Cluster expansion of a lattice gas on the fcc lattice: how to share the energy among clusters

The infinite fcc lattice consists of the integer points (x, y, z) with x + y + z even, with metric R² = x² + y² + z². Each site has an occupation n = 0 or 1, and H = Σ V nᵢnⱼ + Σ W nᵢnⱼnₖ + Σ Y nᵢnⱼnₖnₗ − Σ μ nᵢ, counting each pair once, with couplings labelled by symmetry class. W acts on every image of the equilateral triangle (0,0,0), (1,1,0), (1,0,1) (8 per site). Y acts on every image of the regular tetrahedron (0,0,0), (1,1,0), (1,0,1), (0,1,1) (2 per site).

class | R² | example | pairs per site
1 | 2 | (0,0,0) to (1,1,0) | 6

Bound the ground-state energy per site, E₀, for (V₁, W, Y, μ) = (5, −1, 3, 6), (4, 2, −1, 22) and (6, −2, 2, 39).

With spatial averages θ = ⟨n⟩, P = ⟨nᵢnⱼ⟩, T = ⟨nᵢnⱼnₖ⟩ and U = ⟨nᵢnⱼnₖnₗ⟩, the energy per site is E = 6V₁P₁ + 8WT + 2YU − μθ. If a cluster's energy ε averages to E over its symmetry images, then E₀ ≥ min ε. Equal shares divide each coefficient by the number of such terms in the cluster. Optimized shares, from a linear program, move weight between terms that are congruent under the lattice's symmetries. Consistent marginals also allow differences of congruent products that are not in H, which average to zero too. Every bound is checked exactly on all states. The clusters need not be nested, and a site's letter also stands for its value.

sites | cluster | terms in θ, P₁, T, U | states up to symmetry
6 | a (0,0,0), b (2,0,0), c (1,1,0), d (1,0,1), e (0,1,1), f (2,1,1) | 6, 11, 8, 2 | 21
7 | a (1,0,−1), b (1,−1,0), c (0,0,0), d (2,0,0), e (1,1,0), f (1,0,1), g (0,1,1) | 7, 15, 11, 1 | 40
10 | a (0,0,0), b (1,1,0), c (2,2,0), d (1,0,1), e (0,1,1), f (2,1,1), g (1,2,1), k (2,0,2), l (1,1,2), m (0,2,2) | 10, 24, 20, 4 | 90
13 | a (1,0,−1), b (0,1,−1), c (2,1,−1), d (1,2,−1), e (0,0,0), f (2,0,0), g (1,1,0), k (0,2,0), l (2,2,0), m (1,0,1), o (0,1,1), p (2,1,1), r (1,2,1) | 13, 36, 32, 8 | 288
14 | a (0,0,0), b (2,0,0), c (1,1,0), d (0,2,0), e (2,2,0), f (1,0,1), g (0,1,1), k (2,1,1), l (1,2,1), m (0,0,2), o (2,0,2), p (1,1,2), r (0,2,2), s (2,2,2) | 14, 36, 32, 8 | 554

The 6-site cluster can be checked by hand. The table below lists its states up to symmetry, with their sums of the terms in θ, P₁, T, U, and their energies.
For (5, −1, 3, 6), equal shares for (θ, P₁, T, U) are (−1, 30/11, −1, 3), which gives ε₁ ≥ −2. Adding (1/4)(a + b + e + f) − (1/2)(c + d), which averages to 0, gives ε₁′ ≥ −3/2.
For (4, 2, −1, 22), equal shares are (−11/3, 24/11, 2, −1), which gives ε₂ ≥ −340/33. Adding (61/132)(a + b + e + f) − (61/66)(c + d) − (2/11)(ac + ad + bc + bd + ce + cf + de + df) + (8/11)(ae + bf), which averages to 0, gives ε₂′ ≥ −7.
For (6, −2, 2, 39), equal shares are (−13/2, 36/11, −2, 2), which gives ε₃ ≥ −214/11. Adding (185/176)(a + b + e + f) − (185/88)(c + d) + (43/176)(acd + bcd + cde + cdf) − (43/176)(ace + ade + bcf + bdf), which averages to 0, gives ε₃′ ≥ −61/4.

abcdef | sums of its terms | 11ε₁ | 44ε₁′ | 33ε₂ | 44ε₂′ | 22ε₃ | 176ε₃′
000000 | 0, 0, 0, 0 | 0 | 0 | 0 | 0 | 0 | 0
000001 | 1, 0, 0, 0 | −11 | −33 | −121 | −141 | −143 | −959
000011 | 2, 0, 0, 0 | −22 | −66 | −242 | −282 | −286 | −1918
000100 | 1, 0, 0, 0 | −11 | −66 | −121 | −202 | −143 | −1514
000101 | 2, 1, 0, 0 | 8 | 21 | −170 | −255 | −214 | −1897
000111 | 3, 2, 0, 0 | 27 | 108 | −219 | −308 | −285 | −2280
001100 | 2, 1, 0, 0 | 8 | −12 | −170 | −308 | −214 | −2452
001101 | 3, 3, 1, 0 | 46 | 151 | −81 | −185 | −257 | −2568
001111 | 4, 5, 2, 0 | 84 | 314 | 8 | −62 | −300 | −2684
010001 | 2, 1, 0, 0 | 8 | 54 | −170 | −154 | −214 | −1342
010010 | 2, 0, 0, 0 | −22 | −66 | −242 | −282 | −286 | −1918
010011 | 3, 1, 0, 0 | −3 | 21 | −291 | −295 | −357 | −2301
010101 | 3, 3, 1, 0 | 46 | 184 | −81 | −92 | −257 | −2099
010110 | 3, 2, 0, 0 | 27 | 108 | −219 | −308 | −285 | −2280
010111 | 4, 4, 1, 0 | 65 | 271 | −130 | −145 | −328 | −2482
011101 | 4, 6, 4, 1 | 125 | 478 | 179 | 198 | −272 | −2546
011110 | 4, 5, 2, 0 | 84 | 314 | 8 | −62 | −300 | −2684
011111 | 5, 8, 5, 1 | 163 | 641 | 268 | 321 | −315 | −2662
110011 | 4, 2, 0, 0 | 16 | 108 | −340 | −308 | −428 | −2684
110111 | 5, 6, 2, 0 | 103 | 434 | −41 | 18 | −371 | −2684
111111 | 6, 11, 8, 2 | 242 | 968 | 528 | 704 | −330 | −2640

For (5, −1, 3, 6), take particles only at (0,0,0), with periods (2,0,0), (0,2,0), (0,0,2) (4-site cell, L1₂ order). Its moments (θ, P₁, T, U) are (1/4, 0, 0, 0), so E₀ ≤ −3/2. The table gives a lowest state of each cluster under equal shares, and its lower bounds. Gaps, in brackets, are relative to the ordering energy (a uniformly random configuration’s energy minus this one’s), 31/8 + 3/2 = 43/8. Consistent marginals gain nothing over optimized shares on these clusters.

sites | lowest state | equal | optimized
6 | 000011 | −2 (9.3%) | −3/2
7 | 0001001 | −12/7 (4.0%) | −3/2
10 | 1010000101 | −12/5 (17%) | −3/2
13 | 0000110110000 | −24/13 (6.4%) | −3/2
14 | 11011000011011 | −24/7 (36%) | −3/2

So E₀ = −3/2. On 6 sites equal shares pick 000011, which, averaged over the cluster's symmetries, gives ⟨c⟩ = 0 but ⟨a⟩ = 1/2, although these are congruent.

For (4, 2, −1, 22), take particles only where y ≡ 0 mod 2 (2-site cell, L1₀ order). Its moments are (1/2, 1/6, 0, 0), so E₀ ≤ −7. Gaps, in brackets, are relative to the ordering energy, −25/8 + 7 = 31/8. Consistent marginals gain nothing over optimized shares on these clusters.

sites | lowest state | equal | optimized
6 | 110011 | −340/33 (85%) | −7
7 | 0011001 | −274/35 (21%) | −7
10 | 1010110101 | −46/5 (57%) | −7
13 | 0110110110110 | −320/39 (31%) | −7
14 | 11011000011011 | −88/7 (144%) | −7

So E₀ = −7.

For (6, −2, 2, 39), take vacancies only at (0,0,0), with periods (2,0,0), (0,2,0), (0,0,2) (4-site cell, L1₂ order). Its moments are (3/4, 1/2, 1/4, 0), so E₀ ≤ −61/4. Gaps, in brackets, are relative to the ordering energy, −49/4 + 61/4 = 3. Consistent marginals gain nothing over optimized shares on these clusters.

sites | lowest state | equal | optimized
6 | 110011 | −214/11 (140%) | −61/4
7 | 1101111 | −1286/77 (48%) | −61/4
10 | 1010110101 | −87/5 (72%) | −61/4
13 | 0110110110110 | −16 (25%) | −61/4
14 | 11011000011011 | −156/7 (235%) | −61/4

So E₀ = −61/4.

The linear programs for the two largest clusters took 0.1 s on 13 sites and 0.2 s on 14 sites.